Free energy of the Ising antiferromagnet on a two-dimensional net with coordination 3, 4 and 5

The infinite net has sites A, B and C in each cell (x,y). The bonds are A–A(1,0), A–B, B–B(1,0), B–C, B–C(0,−1), C–C(1,0) and their translates, where a bare letter means cell 0. Each site has a spin + or −, and δᵢⱼ is 1 for equal spins and 0 otherwise. The Boltzmann weight has a factor (2/3)^δᵢⱼ for each bond. Up to a shift of the energy's zero, that is H = −ΣJσᵢσⱼ with βJ = −0.203. Z sums these weights on a box of N sites with free boundaries. Bound p = lim (ln Z)/N, which is −βf per site.

Bounds are rounded outwards (lower ones down, upper ones up). Gaps and percentages come from the printed numbers.

The best product state found is uniform. By Gibbs–Bogoliubov, p is at least any state's entropy plus its mean log weight, here ln 2 + ln(2/3), so p ≥ 0.2876.

Order the sites by y, then x, then letter, and write the weight as a product of one factor W per site, which depends on that site and on a few earlier ones, its shield. Summing over the last site turns its W into a number R(shield), and so on backwards, so each site multiplies Z by between min R and max R. Moving a positive factor from some sites in one W to their translates in another leaves p unchanged, and can make R more even. Each site is numbered 0, and its shield 1, 2, … is the first k of its list, but always includes those before the semicolon, with which it interacts.
A: A(−1,0); B(−1,0), C(0,−1), C(1,−1), C(−1,0), C(2,−1), C(3,−1), C(4,−1), C(−2,0), C(5,−1), C(−3,0)
B: A, B(−1,0), C(0,−1); C(−1,0), C(1,−1), C(2,−1), C(3,−1), C(4,−1), C(−2,0), C(5,−1), C(−3,0)
C: B, C(−1,0); C(1,−1), C(2,−1), C(−2,0), A, C(3,−1), C(−3,0), C(4,−1), C(−4,0), C(5,−1)
Shield states are listed up to reversing all spins.

With nothing moved, only the sites that interact with site 0 matter.
A: W = (2/3)^δ₀₁, and R = 2/3 + 1 = 5/3 always.
B: W = (2/3)^(δ₀₁ + δ₀₂ + δ₀₃), so R(+++) = 8/27 + 1 = 35/27, R(++−) = R(+−+) = R(+−−) = 4/9 + 2/3 = 10/9.
C: W = (2/3)^(δ₀₁ + δ₀₂), so R(++) = 4/9 + 1 = 13/9, R(+−) = 2×2/3 = 4/3.
Hence 5/3 × 10/9 × 4/3 ≤ e^(3p) ≤ 5/3 × 35/27 × 13/9, and 0.301 ≤ p ≤ 0.380.

At k = 3, move factors from 1,2 of B to 0,2 of A and 1,3 of B to 0,3 of A.
A: W = (2/3)^δ₀₁ · (12/11)^(δ₀₂ + δ₀₃), so R(+++) = 96/121 + 1 = 217/121, R(++−) = R(+−+) = 8/11 + 12/11 = 20/11, R(+−−) = 2/3 + 144/121 = 674/363.
B: W = (2/3)^(δ₀₁ + δ₀₂ + δ₀₃) · (11/12)^(δ₁₂ + δ₁₃), so R(+++) = 0.249 + 0.840 = 1.089, R(++−) = R(+−+) = 0.4074 + 0.6111 ≈ 1.019, R(+−−) = 0.667 + 0.444 = 1.111.
C: W = (2/3)^(δ₀₁ + δ₀₂), so R(+++) = R(++−) = 4/9 + 1 = 13/9, R(+−+) = R(+−−) = 2×2/3 = 4/3.
Hence, rounding outwards, 217/121 × 1.018 × 4/3 ≤ e^(3p) ≤ 674/363 × 1.112 × 13/9, and 0.296 ≤ p ≤ 0.365.

At k = 4, move factors from 1,3 of A to 0,4 of A; 1,2 of A to 1,0 of B; 1,2 of B to 0,2 of A; 1,3 of B to 0,3 of A and 1,2 of C to 0,4 of B.
A: W = (2/3)^δ₀₁ · (48/49)^(δ₀₄ − δ₁₂ − δ₁₃) · (12/11)^(δ₀₂ + δ₀₃), so R(++++) = 0.810 + 1.042 = 1.852, R(+++−) = 0.827 + 1.021 = 1.848, R(++−+) = R(+−++) = 0.727 + 1.114 = 1.841, R(++−−) = R(+−+−) = 0.742 + 1.091 = 1.833, R(+−−+) = 0.653 + 1.190 = 1.843, R(+−−−) = 0.66667 + 1.16580 ≈ 1.832.
B: W = (2/3)^(δ₀₁ + δ₀₂ + δ₀₃) · (48/49)^δ₀₁ · (11/12)^(δ₁₂ + δ₁₃) · (13/12)^δ₀₄, so R(++++) = 0.264 + 0.840 = 1.104, R(+++−) = 0.244 + 0.910 = 1.154, R(++−+) = R(+−++) = 0.432 + 0.611 = 1.043, R(++−−) = R(+−+−) = 0.399 + 0.662 = 1.061, R(+−−+) = 0.7075 + 0.4444 ≈ 1.152, R(+−−−) = 0.6531 + 0.4815 ≈ 1.135.
C: W = (2/3)^(δ₀₁ + δ₀₂) · (12/13)^δ₁₂, and R = 16/39 + 12/13 = 4/3 always.
Hence, rounding outwards, 1.832 × 1.043 × 4/3 ≤ e^(3p) ≤ 1.853 × 1.155 × 4/3, and 0.311 ≤ p ≤ 0.350.

At k = 5, move factors from 1,3 of A to 0,4 of A; 1,2 of A to 1,0 of B; 1,2 of B to 0,2 of A; 1,3 of B to 0,3 of A; 2,3 of B to 0,5 of B; 2,4 of B to 1,0 of C and 1,2 of C to 0,4 of B.
A: W = (2/3)^δ₀₁ · (55/56)^(δ₀₄ − δ₁₃) · (48/47)^δ₁₂ · (32/29)^δ₀₂ · (25/23)^δ₀₃, so R(+++++) = R(++++−) = 0.8166 + 1.0398 ≈ 1.856, R(+++−+) = R(+++−−) = 1.853, R(++−++) = R(++−+−) = 1.848, R(++−−+) = R(++−−−) = 1.842, R(+−+++) = R(+−++−) = 1.848, R(+−+−+) = R(+−+−−) = 0.738 + 1.103 = 1.841, R(+−−++) = R(+−−+−) = 1.854, R(+−−−+) = R(+−−−−) = 1.845.
B: W = (2/3)^(δ₀₁ + δ₀₂ + δ₀₃) · (47/48)^δ₀₁ · (29/32)^δ₁₂ · (23/25)^(−δ₀₄ + δ₁₃) · (35/33)^(δ₀₅ − δ₂₃) · (40/39)^δ₂₄, so R(+++++) = 1.076, R(++++−) = 1.109, R(+++−+) = 1.096, R(+++−−) = 1.134, R(++−++) = 1.086, R(++−+−) = 1.097, R(++−−+) = 1.075, R(++−−−) = 1.091, R(+−+++) = 0.462 + 0.613 = 1.075, R(+−++−) = 1.086, R(+−+−+) = 1.119, R(+−+−−) = 1.136, R(+−−++) = 1.129, R(+−−+−) = 1.113, R(+−−−+) = 0.670 + 0.467 = 1.137, R(+−−−−) = 1.127.
C: W = (2/3)^(δ₀₁ + δ₀₂) · (39/40)^δ₀₁ · (23/25)^δ₁₂, so R(+−+++) = R(+−++−) = R(+−+−+) = R(+−+−−) = R(+−−++) = R(+−−+−) = R(+−−−+) = R(+−−−−) = 13/20 + 2/3 = 79/60, and otherwise R = 989/750.
Hence, rounding outwards, 1.841 × 1.074 × 79/60 ≤ e^(3p) ≤ 1.857 × 1.137 × 989/750, and 0.318 ≤ p ≤ 0.342.

Next, arbitrary moved factors are optimized for each side separately, the lower one by a local search. The upper bound is then the Markov entropy decomposition, which replaces the entropy per site by that of a site given its shield. Gaps are relative to Δ = p − 0.2877, the gain over uniformly random states, which is 0.0426 at the midpoint of the best bounds.
k | shield states | p ≥ | p ≤ | gap/Δ | time
1 | 7 | 0.301 | 0.380 | 185% | 0.05 s
2 | 8 | 0.301 | 0.357 | 131% | 0.05 s
3 | 12 | 0.301 | 0.356 | 129% | 0.05 s
4 | 24 | 0.313 | 0.346 | 77% | 0.08 s
5 | 48 | 0.3268 | 0.3339 | 17% | 0.07 s
7 | 192 | 0.32995 | 0.33061 | 1.5% | 0.1 s
9 | 768 | 0.33019 | 0.33036 | 0.40% | 0.5 s
11 | 3,072 | 0.330251 | 0.330292 | 0.096% | 11 s

Adding C(−1,0) for A, C(1,−1) for B and C(−2,0) for C at k = 5 divides the gap by 4.6, while adding C(0,−1) for A and C(1,−1) for C at k = 3 removes 1.8% of it. The Bethe approximation, 0.3285, lies 4.1% of Δ below the best lower bound. At k = 7, the upper bound is 0.380 with nothing moved, no better with one-site factors, 0.33092 with pairs, no better with triples and 0.33061 with four-site factors, as with all factors.

The local distribution that attains the k = 11 upper bound has, uncertified, ⟨δᵢⱼ⟩ = 0.391, against 0.500 in the product state. With the weight (2/3)^(δᵢⱼ) changed to w^(δᵢⱼ), w = 200/303 gives p ≤ 0.322545 and w = 101/150 gives p ≤ 0.338102. As p is convex in ln w, with slope 2⟨δᵢⱼ⟩, chords to p ≥ 0.330251 prove 0.3872 ≤ ⟨δᵢⱼ⟩ ≤ 0.3946, averaged over bonds. For the entropy s = p − 2⟨δᵢⱼ⟩ ln(2/3) that means 0.6442 ≤ s ≤ 0.6503, out of ln 2 = 0.693.